Casimir inequalities for the spin-(½, ½, 1, 1) Heisenberg ladder with columnar dimerization

Each cell n ∈ ℤ has spins aₙ, bₙ, cₙ and dₙ of lengths ½, ½, 1 and 1 (ħ = 1), and

H = Σₙ [4 (aₙ·cₙ + bₙ·dₙ) + cₙ·aₙ₊₁ + dₙ·bₙ₊₁ + 2 (aₙ·bₙ + cₙ·dₙ)].

Bound the ground-state energy per cell, e, in exact rationals by adding angular momenta.

Bounds and percentage ranges are rounded outwards (lower ends down, upper ends up), but a fraction's decimal after ≈ is rounded to the nearest. The gap and percentages come from the printed bounds.

Averaged over n, let x = ⟨aₙ·cₙ + bₙ·dₙ⟩/2, y = ⟨cₙ·aₙ₊₁ + dₙ·bₙ₊₁⟩/2, z = ⟨aₙ·bₙ⟩ and u = ⟨cₙ·dₙ⟩, so that e = 8x + 2y + 2z + 2u. A block here is two groups of spins, with one coupling inside each and one between them. The pairs in a group of total length A add up to [A(A + 1) − Σs(s + 1)]/2, and groups of lengths A ≥ B have a scalar product in [−B(A + 1), AB]. A block's lowest level, averaged over its images under the lattice's symmetries, is a linear inequality on the means, and a linear program combines these.

Single bonds give x ≥ −1, y ≥ −1, z ≥ −3/4 and u ≥ −2, so e ≥ −8 − 2 − 3/2 − 4 = −31/2 = −15.5.

Blocks of three spins:
- a₂·(c₁ + c₂) ≥ −½×(2 + 1), so x + y ≥ −3/2 (the last optimum had −2).
- a₁·(b₁ + c₁) ≥ −½×(3/2 + 1), so x + z ≥ −5/4 (was −7/4).
- d₁·(b₁ + c₁) ≥ −1×(3/2 + 1), so x + u ≥ −5/2 (was −3).
Then e = 2x + 2(x + y) + 2(x + z) + 2(x + u) ≥ −2 − 3 − 5/2 − 5 = −25/2 = −12.5. An optimal point is x = −1, y = −1/2, z = −1/4, u = −3/2. Such blocks of four, five or six gain nothing in x, y, z and u alone.

All two-group blocks of up to six among seven consecutive spins (ordered a₁, b₁, c₁, d₁, a₂, …), with 14 unknowns, stay at −25/2.

From above, take products of blocks in which two groups at full length are coupled to their least total spin. The projection theorem gives the moments, and a bond between blocks has their product. Periods of 1 and 2 cells were searched.
- Single spins, repeated every cell: point a₁, d₁ up and b₁, c₁ down. Then x = −1/2, y = −1/2, z = −1/4 and u = −1, so e ≤ −15/2 = −7.5.
- Pairs, repeated every cell: couple c₁ with a₁ to total spin ½, pointing up, so that ⟨a₁·c₁⟩ = −1, ⟨cᶻ₁⟩ = 2/3 and ⟨aᶻ₁⟩ = −1/6; likewise d₁ with b₁, pointing down. Then x = −1, y = −1/9, z = −1/36 and u = −4/9, so e ≤ −55/6 ≈ −9.1667.
- Up to five spins, repeated every cell: couple a₁ + d₁ (spin 3/2) with b₁ + c₁ (spin 3/2) to a singlet, so that, for example, ⟨a₁·b₁⟩ = −5/12, ⟨a₁·c₁⟩ = −5/6 and ⟨c₁·d₁⟩ = −5/3. Then x = −5/6, y = 0, z = −5/12 and u = −5/3, so e ≤ −65/6 ≈ −10.8333.

Numerically, weighted clusters of 10 spins certify e ≥ −11.384 (0.3 s for the best cluster tried), and a matrix-product state of bond dimension 32 certifies e ≤ −11.344 (1 s). The gap between the rational bounds −25/2 and −65/6 is 1.67, about 15% of |e| ≈ 11.344. By the numerical bounds, the rational lower bound's own error is 66 to 70% of that gap.

The matrix-product state has x = −0.9363, y = −0.1929, z = −0.2528 and u = −1.4813 (uncertified). Its excess over −25/2 is the sum of each inequality's slack times its multiplier:

inequality | slack | multiplier | product
x ≥ −1 | 0.0637 | 2 | 0.1274
x + y ≥ −3/2 | 0.3708 | 2 | 0.7416
x + z ≥ −5/4 | 0.0609 | 2 | 0.1218
x + u ≥ −5/2 | 0.0824 | 2 | 0.1648

These products, from the rounded means, add up to 1.1556.

With coupling J on the z and u bonds, e = 8x + 2y + Jz + Ju. Other blocks then matter too:
- c₁·(a₁ + d₁ + a₂) ≥ −1×(2 + 1), so x + y + u ≥ −3.

J | optimal x, y, z, u | e ≥
0 to 4 | −1, −1/2, −1/4, −3/2 | −9 − (7/4)J
4 to 16 | −1/2, −1/2, −3/4, −2 | −5 − (11/4)J